Barta and Temple with polynomials for a quadratic-plus-quartic potential in a box

(a) A particle in the interval |x| < 1, with ψ = 0 on the boundary, has H = −d²/dx² + V with V = 20x² − 4x⁴ (ħ²/2m = 1). E₀ is its lowest energy. Enclose E₀.
(b) As in (a), with V = 20x² − 30x⁴.

Bounds are rounded outwards (lower ones down, upper ones up), the second level without V is rounded down, and energy variances are rounded up. Gaps and percentages come from the rounded numbers as printed.

(a) The ground state has no node, so work among even states. By symmetry all formulas are written for x > 0.

If ψ > 0 inside, Barta's inequality gives E₀ ≥ inf U, where U = Hψ/ψ.

For ψ = (1 − x²)(1 − 9x²/8 + 3x⁴/4) = 1 − 17x²/8 + 15x⁴/8 − 3x⁶/4, Hψ = 17/4 − 5x²/2 − 24x⁴ + 46x⁶ − 45x⁸/2 + 3x¹⁰, and
  (1 − x)(1 + x)(8 − 9x² + 6x⁴)(U − 17/4) = 209x²/4 − 1023x⁴/4 + 787x⁶/2 − 180x⁸ + 24x¹⁰ = x²(x² − 1/2)²[(1 − x²)(132 − 24x²) + 135/2] + 32x²(x² − 69/256)² + 103x²/2048 ≥ 0
so E₀ ≥ 17/4 = 4.25.

Without V the second level of this sector is 9π²/4 > 22. As
  V = 20x² − 4x⁴ = x²(20 − 4x²) ≥ 0
H's second level is E₁ ≥ 22 = ρ. If E₁ ≥ ρ, then (H − E₀)(H − ρ) ≥ 0, so a state of mean energy η < ρ and variance σ² gives Temple's bounds η − σ²/(ρ − η) ≤ E₀ ≤ η.

For ψ = 1 − 3x²/2 + x⁴/2, (H − 5)ψ = −2 + 43x²/2 − 73x⁴/2 + 16x⁶ − 2x⁸. Averaging over the normalized measure, ⟨xⁿ⟩ = 1/(n + 1). Then
  ‖ψ‖² = ⟨1 − 3x² + 13x⁴/4 − 3x⁶/2 + x⁸/4⟩ = 1 − 1 + 13/20 − 3/14 + 1/36 = 146/315
  (ψ, (H − 5)ψ) = ⟨−2 + 49x²/2 − 279x⁴/4 + 163x⁶/2 − 177x⁸/4 + 11x¹⁰ − x¹²⟩ = −2 + 49/6 − 279/20 + 163/14 − 59/12 + 1 − 1/13 = −61/455
  ‖(H − 5)ψ‖² = ⟨4 − 86x² + 2433x⁴/4 − 3267x⁶/2 + 8113x⁸/4 − 1254x¹⁰ + 402x¹² − 64x¹⁴ + 4x¹⁶⟩ = 4 − 86/3 + 2433/20 − 3267/14 + 8113/36 − 114 + 402/13 − 64/15 + 4/17 = 130807/69615
so η = 5 + (−61/455)/(146/315) = 8941/1898 and σ² = (130807/69615)/(146/315) − (549/1898)² < 3.98. Thus E₀ ≥ 8941/1898 − 3.98/(22 − 8941/1898) > 4.480.

So 4.480 ≤ E₀ ≤ 4.711, a gap of 8.4% of the kinetic energy (2.74). Numerically (uncertified) E₀ ≈ 4.5914. On the same scale the lower bounds 4.250 and 4.480 miss it by 12% and 4.1%, and the upper by 4.4%.

(b) For ψ = (1 − x²)(1 − x²/12) = 1 − 13x²/12 + x⁴/12, Hψ = 13/6 + 19x² − 155x⁴/3 + 205x⁶/6 − 5x⁸/2, and
  (1 − x)(1 + x)(12 − x²)(U − 13/6) = 1537x²/6 − 3733x⁴/6 + 410x⁶ − 30x⁸ = x²(x² − 2/3)²(114 − 30x²) + 256x²(x² − 7/8)² + x²(19/2 − 53x²/6) ≥ 0
so E₀ ≥ 13/6 > 2.16.

For ψ = (1 − x²)(1 − 2x²/3 + x⁴) = 1 − 5x²/3 + 5x⁴/3 − x⁶, Hψ = 10/3 − 100x⁴/3 + 250x⁶/3 − 70x⁸ + 30x¹⁰, and
  (1 − x)(1 + x)(3 − 2x² + 3x⁴)(U − 10/3) = 50x²/3 − 350x⁴/3 + 260x⁶ − 210x⁸ + 90x¹⁰ = x²(x² − 1/3)²[90(x² − 5/6)² + 175/2] ≥ 0
so E₀ ≥ 10/3 > 3.33.

As
  V + 10 = 10 + 20x² − 30x⁴ = (1 − x²)(10 + 30x²) ≥ 0
H's second level is E₁ ≥ 22 − 10 = 12 = ρ.

For ψ = 1 − x², (H − 4)ψ = −2 + 24x² − 50x⁴ + 30x⁶. Averaging over the normalized measure, ⟨xⁿ⟩ = 1/(n + 1). Then
  ‖ψ‖² = ⟨1 − 2x² + x⁴⟩ = 1 − 2/3 + 1/5 = 8/15
  (ψ, (H − 4)ψ) = ⟨−2 + 26x² − 74x⁴ + 80x⁶ − 30x⁸⟩ = −2 + 26/3 − 74/5 + 80/7 − 10/3 = −4/105
  ‖(H − 4)ψ‖² = ⟨4 − 96x² + 776x⁴ − 2520x⁶ + 3940x⁸ − 3000x¹⁰ + 900x¹²⟩ = 4 − 32 + 776/5 − 360 + 3940/9 − 3000/11 + 900/13 = 9532/6435
so η = 4 + (−4/105)/(8/15) = 55/14 and σ² = (9532/6435)/(8/15) − (1/14)² < 2.78. Thus E₀ ≥ 55/14 − 2.78/(12 − 55/14) > 3.58.

So 3.58 ≤ E₀ ≤ 3.93, a gap of 14% of the kinetic energy (2.51). Numerically (uncertified) E₀ ≈ 3.802. On the same scale the lower bounds 2.16, 3.33 and 3.58 miss it by 65%, 19% and 8.8%, and the upper by 5.1%.